Two equal rooms joined by one door

The hard box 0 < x < 8, 0 < y < 3 has a thin hard wall at x = 4, open for 1 < y < 2. Bound the lowest levels of the continuum −∇².

Bounds, including those on the lowest level's shift, are rounded outwards (lower ones down, upper ones up). Gaps and the shift come from the printed numbers.

Without the wall, the first levels are 73π²/576 = 1.251 and 25π²/144 = 1.713473. With the door shut, the first is 25π²/144 = 1.713473. At energy E, the mode sin qy with q = mπ/3 has κ = √(q² − E), and with unit value at the wall and zero at both ends, its slope drops there by D = 2κ coth 4κ.

Weinstein's method lowers the levels by relaxing ψ = 0 on the wall to the single condition ∫gψ dy = 0. Take g = 1 on (0, 0.75), 4 on (0.75, 1), 4 on (2, 2.25) and 1 on (2.25, 3), so that G = ∫g sin qy dy = [1 + 3 cos(3q/4) − 4 cos(q) + 4 cos(2q) − 3 cos(9q/4) − cos(3q)]/q. At E = 1.6:

m | κ | D | G | G²/D ≤
1 | 0.70949i | −4.529 | 2.1416 | −1.012
3 | 2.8757 | 5.751 | 1.8326 | 0.584
5 | 5.081 | 10.16 | −1.192 | 0.140
7 | 7.220 | 14.44 | 0.306 | 0.007
9 | 9.340 | 18.68 | 1.511 | 0.123
11 | 11.45 | 22.90 | −0.542 | 0.013
13 | 13.555 | 27.11 | −0.459 | 0.008
15 | 15.657 | 31.31 | 0.907 | 0.027
17 | 17.757 | 35.51 | 0.126 | 0.001
19 | 19.857 | 39.71 | −0.314 | 0.003

The modes that the table skips have G = 0. The later terms add at most 0.011, for a total of at most −0.095. A negative total means that the constraint removes the one level below E, so λ₁ ≥ 1.6. From above, let ψ solve −∇²ψ = Eψ in each room. Across the door it is piecewise linear, with 0 at the ends and 1 at 1.5. Its transform is F = [−2 sin(q) + 4 sin(3q/2) − 2 sin(2q)]/q². At E = 1.65:

m | κ | D | F | F²D ≤
1 | 0.743893i | −8.879 | 0.4887 | −2.120
3 | 2.867 | 5.734 | −0.4053 | 0.942
5 | 5.076 | 10.15 | 0.2723 | 0.753
7 | 7.217 | 14.43 | −0.139 | 0.279
9 | 9.337 | 18.67 | 0.045 | 0.038
11 | 11.447 | 22.89 | −0.004 | 0.001
13 | 13.553 | 27.11 | 0.003 | 0.001
15 | 15.655 | 31.31 | −0.016 | 0.009
17 | 17.756 | 35.51 | 0.0236 | 0.020
19 | 19.855 | 39.71 | −0.019 | 0.015

The modes that the table skips have F = 0. The later terms add at most 0.021, for a total of at most −0.041. This has the sign of ∫|∇ψ|² − Eψ², so λ₁ ≤ 1.65. With several functions of each kind the sums become matrices, whose negative eigenvalues count the levels. The first row below starts afresh, with a constant g on each piece of wall and a single hat function in each door, and later rows subdivide these, most finely near the wall's tips. Levels that the first row already fixes to within 0.05% are left out.

functions g, ψ | λ₁ | λ₃ | λ₅ | λ₁'s gap/shift | time
2, 1 | 1.559 to 1.649 | 2.98 to 3.30 | 4.977 to 5.004 | 100% | 0.1 s
6, 3 | 1.611 to 1.635 | 3.157 to 3.244 | 4.990 to 4.997 | 27% | 0.1 s
12, 7 | 1.6199 to 1.6258 | 3.189 to 3.211 | 4.992 to 4.994 | 6.5% | 0.2 s
26, 17 | 1.62261 to 1.62306 | 3.199 to 3.202 | 4.992 to 4.993 | 0.50% | 0.3 s

The shift of λ₁ from the shut room is 0.09041 to 0.09087, and the table divides by the first. This shift is also the splitting from the lowest odd state, since that ignores the door.